Order of two Bloch levels at Γ in a hexagonal lattice with plane group p31m

A particle in the infinite continuum has H = −∇² + V, with

V = 0.6 C₁ − 0.2 C₂
C₁ = sin(2x − y) − sin(x − 2y) − sin(x + y)
C₂ = cos(3x − 2y) + cos(3x − y) + cos(2x − 3y) + cos(2x + y) + cos(x − 3y) + cos(x + 2y)

The coordinates are the phases bᵢ·r of the cell's reciprocal basis, so ∇² = ∂x² + ∂x∂y + ∂y², with energies in units of ħ²b₁²/2m. Reciprocal vectors G = (h, j) have integer entries, and |G|² = h² + hj + j².

At Bloch vector k = (0, 0), sector A is even under (x, y) → (−x, −x + y) and (y, x). Sector B is odd under (−x, −x + y) and (y, x). Bound their lowest levels, E_A and E_B, and Δ = E_B − E_A.

Bounds are rounded outwards (lower ones down, upper ones up). Percentages, and bounds on Δ for this V, come from the printed numbers.

Term by term V ≥ −(0.6×3 + 0.2×6) = −3, and subdividing the cell proves V ≥ v = −1.57.

Sector A has symmetrized waves of kinetic energy 0, 1, 3, …, of which nine are needed.

function | kinetic energy t | mean square
f₁ = 1 | 0 | 1
f₂ = cos(2x − y) + cos(x − 2y) + cos(x + y) | 3 | 3/2
f₃ = sin(2x − y) − sin(x − 2y) − sin(x + y) | 3 | 3/2
f₄ = cos(3x − 2y) + cos(3x − y) + cos(2x − 3y) + cos(2x + y) + cos(x − 3y) + cos(x + 2y) | 7 | 3
f₅ = sin(3x − 2y) + sin(3x − y) − sin(2x − 3y) − sin(2x + y) − sin(x − 3y) − sin(x + 2y) | 7 | 3
f₆ = cos 3x + cos 3y + cos(3x − 3y) | 9 | 3/2
f₇ = cos(4x − 2y) + cos(2x − 4y) + cos(2x + 2y) | 12 | 3/2
f₈ = sin(4x − 3y) + sin(4x − y) − sin(3x − 4y) − sin(3x + y) − sin(x − 4y) − sin(x + 3y) | 13 | 3
f₉ = sin(5x − 3y) + sin(5x − 2y) − sin(3x − 5y) − sin(3x + 2y) − sin(2x − 5y) − sin(2x + 3y) | 19 | 3

C₁f₁ = f₃
C₂f₁ = f₄
Vf₁ = 0.6 f₃ − 0.2 f₄
C₁f₃ = (3/2) f₁ − f₂ + f₆ − (1/2) f₇
C₂f₃ = −(1/2) f₅ − (1/2) f₈ + (1/2) f₉
Vf₃ = 0.9 f₁ − 0.6 f₂ + 0.1 f₅ + 0.6 f₆ − 0.3 f₇ + 0.1 f₈ − 0.1 f₉

So f₁ has energy θ = 0, and squared couplings (after normalization) w₃ = 0.6²×(3/2) = 0.54 and w₄ = 0.2²×3 = 0.12. Orthogonal to f₁ and f₃, H ≥ t + v ≥ 1 − 1.57 = −0.57. So E = −0.571 is a lower bound if the Schur complement of H − E on f₁ and f₃ is nonnegative. Each other function lowers that by at most the product of its couplings over t + v − E, which leaves [[a, b], [b, c]], with
a = 0.571 − 0.12/6.001 ≥ 0.551
c = 5.3565 − 0.54/2.001 − 0.03/6.001 − 0.54/8.001 − 0.135/11.001 − 0.03/12.001 − 0.03/18.001 ≥ 4.9977
b = 0.9
As a > 0 and ac ≥ b², E_A ≥ −0.571. From above, f₁ + u f₃ has energy (1.8 u + 4.5 u²)/(1 + 1.5 u²), and u = −0.19 gives E_A ≤ −0.170.

Sector B starts at t = 1, 4, 7, …, of which ten are needed.

function | t | mean square
g₁ = sin x − sin y − sin(x − y) | 1 | 3/2
g₂ = sin 2x − sin 2y − sin(2x − 2y) | 4 | 3/2
g₃ = cos(3x − 2y) − cos(3x − y) − cos(2x − 3y) + cos(2x + y) + cos(x − 3y) − cos(x + 2y) | 7 | 3
g₄ = sin(3x − 2y) − sin(3x − y) + sin(2x − 3y) − sin(2x + y) − sin(x − 3y) + sin(x + 2y) | 7 | 3
g₅ = sin 3x − sin 3y − sin(3x − 3y) | 9 | 3/2
g₆ = sin(4x − 3y) − sin(4x − y) + sin(3x − 4y) − sin(3x + y) − sin(x − 4y) + sin(x + 3y) | 13 | 3
g₇ = sin 4x − sin 4y − sin(4x − 4y) | 16 | 3/2
g₈ = sin(5x − 3y) − sin(5x − 2y) + sin(3x − 5y) − sin(3x + 2y) − sin(2x − 5y) + sin(2x + 3y) | 19 | 3
g₉ = cos(5x − 4y) − cos(5x − y) − cos(4x − 5y) + cos(4x + y) + cos(x − 5y) − cos(x + 4y) | 21 | 3
g₁₀ = cos(6x − 4y) − cos(6x − 2y) − cos(4x − 6y) + cos(4x + 2y) + cos(2x − 6y) − cos(2x + 4y) | 28 | 3

C₁g₁ = (1/2) g₃
C₂g₁ = g₂ + (1/2) g₄ − g₅ − (1/2) g₆
Vg₁ = −0.2 g₂ + 0.3 g₃ − 0.1 g₄ + 0.2 g₅ + 0.1 g₆
C₁g₃ = g₁ + g₂ + (1/2) g₄ + (1/2) g₆ + g₇ + (1/2) g₈
C₂g₃ = g₃ − g₉ + (1/2) g₁₀
Vg₃ = 0.6 g₁ + 0.6 g₂ − 0.2 g₃ + 0.3 g₄ + 0.3 g₆ + 0.6 g₇ + 0.3 g₈ + 0.2 g₉ − 0.1 g₁₀

Here θ = 1, and w₂ = 0.2² = 0.04, w₃ = 0.3²×2 = 0.18, w₄ = 0.1²×2 = 0.02, w₅ = 0.2² = 0.04 and w₆ = 0.1²×2 = 0.02. Keeping g₁ and g₃, with E = 0.9197 below 4 − 1.57:
a = 0.0803 − 0.04/1.5103 − 0.02/4.5103 − 0.04/6.5103 − 0.02/10.5103 ≥ 0.04133
c = 11.7606 − 0.36/1.5103 − 0.18/4.5103 − 0.18/10.5103 − 0.36/13.5103 − 0.18/16.5103 − 0.08/18.5103 − 0.02/25.5103 ≥ 11.42254
|b| = |0.6 + 0.12/1.5103 + 0.06/4.5103 − 0.06/10.5103| ≤ 0.68705
As a > 0 and ac ≥ b², E_B ≥ 0.9197. From above, g₁ + u g₃ has energy (1 + 1.2 u + 13.6 u²)/(1 + 2 u²), and u = −0.051 gives E_B ≤ 0.9692.

So far 1.0897 ≤ Δ ≤ 1.5402, which already puts A lower. Now let P project on a sector's n functions of least kinetic energy, listed above or not. Ritz's upper bound ignores the rest. Schur's lower bound keeps the couplings to them, but lowers V to −1.57 among them. Aronszajn's lowers W = V + 1.57 ≥ 0 to WP(PWP)⁻¹PW, and also bounds the second level, which Temple's inequality needs.

sector | n | Ritz (upper) | Schur | Aronszajn | Temple | (upper − best lower)/splitting | time
A | 1 | 0.00 | −0.58 | −0.58 | no bound | 51% | 2 ms
A | 4 | −0.176 | −0.200 | −0.199 | −0.304 | 2.0% | 3 ms
A | 10 | −0.19472 | −0.19507 | −0.19506 | −0.19908 | 0.030% | 2 ms
A | 22 | −0.19503348 | −0.19503374 | −0.19503374 | −0.19504057 | 2.3×10⁻⁵% | 3 ms
B | 1 | 1.000 | 0.921 | 0.924 | 0.796 | 6.7% | 2 ms
B | 4 | 0.9473 | 0.9389 | 0.9390 | 0.9272 | 0.73% | 3 ms
B | 10 | 0.940446 | 0.940392 | 0.940393 | 0.940101 | 0.0047% | 4 ms
B | 22 | 0.94039586 | 0.94039584 | 0.94039584 | 0.94039572 | 1.8×10⁻⁶% | 4 ms

Hence 1.13542932 ≤ Δ ≤ 1.13542960, and A is lower. Among all the levels at this k (uncertified), E_A is band 1 and E_B is band 5.

First-order perturbation theory gives Δ = 1. Second order gives 0 − 0.54/3 − 0.12/7 ≈ −0.19714 for A, which is provably too low, by about 0.19% of |Δ|. For B it gives 1 − 0.04/3 − 0.2/6 − 0.04/8 − 0.02/12 ≈ 0.94667, which is provably too high, by about 0.55% of |Δ|.

By Hellmann–Feynman, ⟨C⟩ is a level's slope in that term's amplitude. Every term has mean 0 in f₁ and g₁. The means in the converged states are uncertified, and the last column is proved.

term | mean in state A | in state B | Δ without the term
C₁ | −0.59 | −0.12 | [0.994, 0.995]
C₂ | 0.16 | 0.27 | [1.14, 1.15]